Uncertainty principles compared for a Coulomb potential with a 1/r⁴ core in five dimensions

(a) A particle in five dimensions has H = −∇² + V with V = 9/r⁴ − 8/r (ħ²/2m = 1). E₀ is its lowest energy. Find which inequalities for the kinetic energy T bound E₀, and how well.
(b) As in (a), with V = 9/r⁴ − 12/r.
(c) As in (a), with V = 9/r⁴ − 20/r.

Bounds are rounded outwards (lower ones down, upper ones up). Gaps and percentages come from the rounded numbers as printed.

(a) The ground state has no node, so work among radial states. Here ∇²ψ = ψ″ + 4ψ′/r, with weight r⁴.

The radial field r^q has divergence (q + 4)r^(q − 1), so Cauchy–Schwarz gives 4T⟨r^(2q)⟩ ≥ (q + 4)²⟨r^(q − 1)⟩². The power means ⟨r^k⟩^(1/k) grow with k.

Hardy, q = −1. T ≥ (9/4)⟨1/r²⟩, so H ≥ U = −8/r + 9/(4r²) + 9/r⁴, and
  r⁴(U + 73/25) = 73r⁴/25 − 8r³ + 9r²/4 + 9 = r(r − 15/8)²(73r/25 + 59/20) + (195/64)(r − 177/104)² + 9297/53248 ≥ 0
gives E₀ ≥ −73/25 = −2.92.

Coulomb, q = 0. With s = 1/⟨1/r⟩, T ≥ 4/s², while ⟨1/r⟩ = 1/s and ⟨1/r⁴⟩ ≥ 1/s⁴. So ⟨H⟩ ≥ F = −8/s + 4/s² + 9/s⁴, and
  s⁴(F + 123/50) = 123s⁴/50 − 8s³ + 4s² + 9 = s(s − 2)²(123s/50 + 46/25) + (38/25)(s − 46/19)² + 43/475 ≥ 0
gives E₀ ≥ −123/50 = −2.46.

Heisenberg, q = 1. With s = √⟨r²⟩, T ≥ 25/(4s²). But ⟨1/r⟩ ≥ 1/s points the wrong way for −8/r, so the minimum of −8/s + 25/(4s²) + 9/s⁴, about −1.978, is not shown to be a bound.

Upper bound. The mean energy of any trial state is at least E₀. Take ψ = φ = r³ e^(−2r), so that ψ′/φ = 3/r − 2. Averaging over the normalized φ², ⟨rⁿ⁺¹⟩/⟨rⁿ⟩ = (n + 11)/4, so ⟨1/r⁴⟩ = 16/315, ⟨1/r²⟩ = 8/45 and ⟨1/r⟩ = 2/5. Then
  kinetic = ⟨4 − 12/r + 9/r²⟩ = 4 − 24/5 + 8/5 = 4/5
  potential = ⟨−8/r + 9/r⁴⟩ = −16/5 + 16/35 = −96/35
and E₀ ≤ 4/5 − 96/35 = −68/35 < −1.942.

So −2.460 ≤ E₀ ≤ −1.942, a gap of 31% of the zero-point energy (1.68). Numerically (uncertified) E₀ ≈ −1.9553. On the same scale the lower bounds −2.920 and −2.460 miss it by 57% and 30%, and the upper by 0.79%.

(b) Hardy, q = −1. T ≥ (9/4)⟨1/r²⟩, so H ≥ U = −12/r + 9/(4r²) + 9/r⁴, and
  r⁴(U + 132/25) = 132r⁴/25 − 12r³ + 9r²/4 + 9 = r(r − 19/12)²(132r/25 + 118/25) + (99/25)(r − 3/2)² + 17r/360 + 9/100 ≥ 0
gives E₀ ≥ −132/25 = −5.28.

Coulomb, q = 0. With s = 1/⟨1/r⟩, T ≥ 4/s², while ⟨1/r⟩ = 1/s and ⟨1/r⁴⟩ ≥ 1/s⁴. So ⟨H⟩ ≥ F = −12/s + 4/s² + 9/s⁴, and
  s⁴(F + 23/5) = 23s⁴/5 − 12s³ + 4s² + 9 = (23/5)(s² − 30s/23 − 2/3)² + (796/345)(s − 345/199)² + 187/8955 ≥ 0
gives E₀ ≥ −23/5 = −4.6.

Heisenberg, q = 1. With s = √⟨r²⟩, T ≥ 25/(4s²). But ⟨1/r⟩ ≥ 1/s points the wrong way for −12/r, so the minimum of −12/s + 25/(4s²) + 9/s⁴, about −3.894, is not shown to be a bound.

Upper bound. Take ψ = φ = r^(13/4) e^(−5r/2), so that ψ′/φ = 13/(4r) − 5/2. Averaging over the normalized φ², ⟨rⁿ⁺¹⟩/⟨rⁿ⟩ = (2n + 23)/10, so ⟨1/r⁴⟩ = 2000/20349, ⟨1/r²⟩ = 100/399 and ⟨1/r⟩ = 10/21. Then
  kinetic = ⟨25/4 − 65/(4r) + 169/(16r²)⟩ = 25/4 − 325/42 + 4225/1596 = 925/798
  potential = ⟨−12/r + 9/r⁴⟩ = −40/7 + 2000/2261 = −1560/323
and E₀ ≤ 925/798 − 1560/323 < −3.67.

So −4.60 ≤ E₀ ≤ −3.67, a gap of 36% of the zero-point energy (2.55). Numerically (uncertified) E₀ ≈ −3.688. On the same scale the lower bounds −5.28 and −4.60 miss it by 62% and 36%, and the upper by 0.71%.

(c) Hardy, q = −1. T ≥ (9/4)⟨1/r²⟩, so H ≥ U = −20/r + 9/(4r²) + 9/r⁴, and
  r⁴(U + 175/16) = 175r⁴/16 − 20r³ + 9r²/4 + 9 = (175/16)(r² − 32r/35 − 1/2)² + (453/112)(r − 560/453)² + 2453/28992 ≥ 0
gives E₀ ≥ −175/16 > −10.938.

Coulomb, q = 0. With s = 1/⟨1/r⟩, T ≥ 4/s², while ⟨1/r⟩ = 1/s and ⟨1/r⁴⟩ ≥ 1/s⁴. So ⟨H⟩ ≥ F = −20/s + 4/s² + 9/s⁴, and
  s⁴(F + 159/16) = 159s⁴/16 − 20s³ + 4s² + 9 = (159/16)(s² − 160s/159 − 1/2)² + (1600/417)(s − 417/320)² + 4441s²/117872 ≥ 0
gives E₀ ≥ −159/16 > −9.938.

Heisenberg, q = 1. With s = √⟨r²⟩, T ≥ 25/(4s²). But ⟨1/r⟩ ≥ 1/s points the wrong way for −20/r, so the minimum of −20/s + 25/(4s²) + 9/s⁴, about −8.786, is not shown to be a bound.

Upper bound. Take ψ = φ = r^(9/2) e^(−4r), so that ψ′/φ = 9/(2r) − 4. Averaging over the normalized φ², ⟨rⁿ⁺¹⟩/⟨rⁿ⟩ = (n + 14)/8, so ⟨1/r⁴⟩ = 512/2145, ⟨1/r²⟩ = 16/39 and ⟨1/r⟩ = 8/13. Then
  kinetic = ⟨16 − 36/r + 81/(4r²)⟩ = 16 − 288/13 + 108/13 = 28/13
  potential = ⟨−20/r + 9/r⁴⟩ = −160/13 + 1536/715 = −7264/715
and E₀ ≤ 28/13 − 7264/715 = −5724/715 < −8.005.

So −9.938 ≤ E₀ ≤ −8.005, a gap of 45% of the zero-point energy (4.30). Numerically (uncertified) E₀ ≈ −8.0332. On the same scale the lower bounds −10.938 and −9.938 miss it by 68% and 44%, and the upper by 0.66%.